The zero-point energy of springs on an infinite decorated chain of three sites per cell

Each site has a position x and a momentum p = −i∂/∂x. H is the sum of h over all shifts of the site numbers by multiples of 3. Enclose the ground-state energy per cell, e₀, for
  (a) 2h = p₁² + p₂² + p₃² + 3x₁² + x₂² + 3x₃² + (x₁ − x₂)² + 4(x₁ − x₃)² + 4(x₂ − x₄)² + (x₂ − x₆)² + 2(x₃ − x₅)²
  (b) 2h = p₁² + p₂² + p₃² + 2x₁² + 4x₂² + 2x₃² + (x₁ − x₂)² + 2(x₁ − x₃)² + 2(x₂ − x₄)² + 2(x₂ − x₆)² + (x₃ − x₅)²

Bounds are rounded outwards (lower ones down, upper ones up), and the rounded matrix W has its diagonal lowered where the proof needs it. Percentages come from the rounded numbers as printed.

(a) The potential is xᵀKx/2, with K = {K₁₁ = 12, K₁₂ = −1, K₁₃ = −4, K₂₂ = 9, K₂₄ = −4, K₂₆ = −1, K₃₃ = 10, K₃₅ = −2}, symmetric and periodic, with traces taken per cell. Dropping the springs gives e₀ ≥ 1/2 + √3 ≥ 2.2320, and a product of Gaussians gives e₀ ≤ ½Σ√Kᵢᵢ = 3/2 + √3 + √10/2 ≤ 4.8132. The exact answer is ½ tr √K, so let W be a rounded, symmetric √K. With A = ∇ + Wx and R = K − W², 2H = A†·A + ΣWᵢᵢ + xᵀRx. If R is diagonally dominant then R ⪰ 0, and ½ tr W is a lower bound. The energy of the state exp(−xᵀWx/2) exceeds that by ¼ tr(RW⁻¹), which is at most (tr R)/(4w) if W ⪰ w > 0.

Take W = {W₁₁ = 3.1, W₁₂ = −0.2, W₁₃ = −0.7, W₂₂ = 2.5, W₂₄ = −0.7, W₂₆ = −0.2, W₃₃ = 2.8, W₃₅ = −0.3}.
Then R = {R₁₁ = 1.37, R₁₂ = 0.12, R₁₃ = −0.01, R₁₄ = −0.14, R₁₅ = −0.21, R₁₆ = −0.04, R₂₂ = 2.09, R₂₃ = −0.14, R₂₄ = −0.22, R₂₅ = −0.14, R₂₆ = −0.43, R₂₈ = −0.06, R₃₃ = 1.54, R₃₄ = −0.06, R₃₅ = −0.41, R₃₇ = −0.21, R₃₉ = −0.06}, whose diagonal dominates by 0.22, 0.16, 0.12. So e₀ ≥ 4.2. Gershgorin's discs give w = 1.1, and e₀ ≤ 4.2 + 5/(4·1.1) = 587/110 ≤ 5.3364, which does not improve on the earlier upper bound.

Take W = {W₁₁ = 3.22, W₁₂ = −0.18, W₁₃ = −0.66, W₁₄ = −0.02, W₁₅ = −0.04, W₁₆ = −0.02, W₂₂ = 2.78, W₂₃ = −0.02, W₂₄ = −0.68, W₂₅ = −0.02, W₂₆ = −0.24, W₂₈ = −0.02, W₃₃ = 2.96, W₃₄ = −0.02, W₃₅ = −0.34, W₃₇ = −0.04, W₃₉ = −0.02}.
Then R = {R₁₁ = 0.6964, R₁₂ = 0.0264, R₁₃ = −0.1032, R₁₄ = −0.028, R₁₅ = −0.0056, R₁₆ = 0.066, R₁₇ = −0.0544, R₁₈ = −0.012, R₁₉ = −0.0232, R₁,₁₀ = −0.0008, R₁,₁₁ = −0.0008, R₁,₁₂ = −0.0004, R₂₂ = 0.6, R₂₃ = −0.03, R₂₄ = −0.1004, R₂₅ = −0.0308, R₂₆ = −0.0888, R₂₇ = −0.0364, R₂₈ = 0.002, R₂₉ = −0.0192, R₂,₁₀ = −0.0232, R₂,₁₁ = −0.0008, R₂,₁₂ = −0.0096, R₂,₁₄ = −0.0004, R₃₃ = 0.626, R₃₄ = 0.0344, R₃₅ = −0.1156, R₃₆ = −0.0388, R₃₇ = 0.0024, R₃₈ = −0.0156, R₃₉ = 0.01, R₃,₁₀ = −0.0012, R₃,₁₁ = −0.0152, R₃,₁₂ = −0.0008, R₃,₁₃ = −0.0008, R₃,₁₅ = −0.0004}, whose diagonal dominates by 0.0936, 0.0332, 0.0004. So e₀ ≥ 4.48. Gershgorin's discs give w = 1.2, and e₀ ≤ 4.48 + 1.9224/(4·1.2) = 4.8805, which does not improve on the earlier upper bound.

Hence 4.48 ≤ e₀ ≤ 4.8132, a gap of 13% of the upper bound on what the springs add (4.8132 − 2.232 = 2.5812). Numerically (uncertified) e₀ ≈ 4.6399, so the upper bound has 52% of the slack.

(b) Now K = {K₁₁ = 7, K₁₂ = −1, K₁₃ = −2, K₂₂ = 10, K₂₄ = −2, K₂₆ = −2, K₃₃ = 7, K₃₅ = −1}. Without springs, e₀ ≥ 1 + √2 ≥ 2.4142, and a product of Gaussians gives e₀ ≤ ½Σ√Kᵢᵢ = √7 + √10/2 ≤ 4.2269.

Take W = {W₁₁ = 2.4, W₁₂ = −0.2, W₁₃ = −0.4, W₂₂ = 2.9, W₂₄ = −0.4, W₂₆ = −0.4, W₃₃ = 2.4, W₃₅ = −0.2}.
Then R = {R₁₁ = 0.88, R₁₂ = 0.06, R₁₃ = −0.24, R₁₄ = −0.08, R₁₅ = −0.08, R₁₆ = −0.08, R₂₂ = 1.19, R₂₃ = −0.08, R₂₄ = −0.04, R₂₅ = −0.08, R₂₆ = −0.04, R₂₈ = −0.08, R₃₃ = 0.88, R₃₄ = −0.04, R₃₅ = 0.06, R₃₇ = −0.08, R₃₉ = −0.08}, whose diagonal dominates by 0.1, 0.51, 0.1. So e₀ ≥ 3.85. Gershgorin's discs give w = 1.4, and e₀ ≤ 3.85 + 2.95/(4·1.4) = 2451/560 ≤ 4.3768, which does not improve on the earlier upper bound.

Take W = {W₁₁ = 2.4, W₁₂ = −0.2, W₁₃ = −0.4, W₂₂ = 2.95, W₂₄ = −0.4, W₂₆ = −0.4, W₃₃ = 2.4, W₃₅ = −0.2}.
Then R = {R₁₁ = 0.88, R₁₂ = 0.07, R₁₃ = −0.24, R₁₄ = −0.08, R₁₅ = −0.08, R₁₆ = −0.08, R₂₂ = 0.8975, R₂₃ = −0.08, R₂₄ = −0.02, R₂₅ = −0.08, R₂₆ = −0.02, R₂₈ = −0.08, R₃₃ = 0.88, R₃₄ = −0.04, R₃₅ = 0.07, R₃₇ = −0.08, R₃₉ = −0.08}, whose diagonal dominates by 0.11, 0.2375, 0.11. So e₀ ≥ 3.875. Gershgorin's discs give w = 1.4, and e₀ ≤ 3.875 + 2.6575/(4·1.4) = 9743/2240 ≤ 4.3496, which does not improve on the earlier upper bound.

Hence 3.875 ≤ e₀ ≤ 4.2269, a gap of 19% of the upper bound on what the springs add (4.2269 − 2.4142 = 1.8127). Numerically e₀ ≈ 4.1307, so the lower bound has 73% of the slack.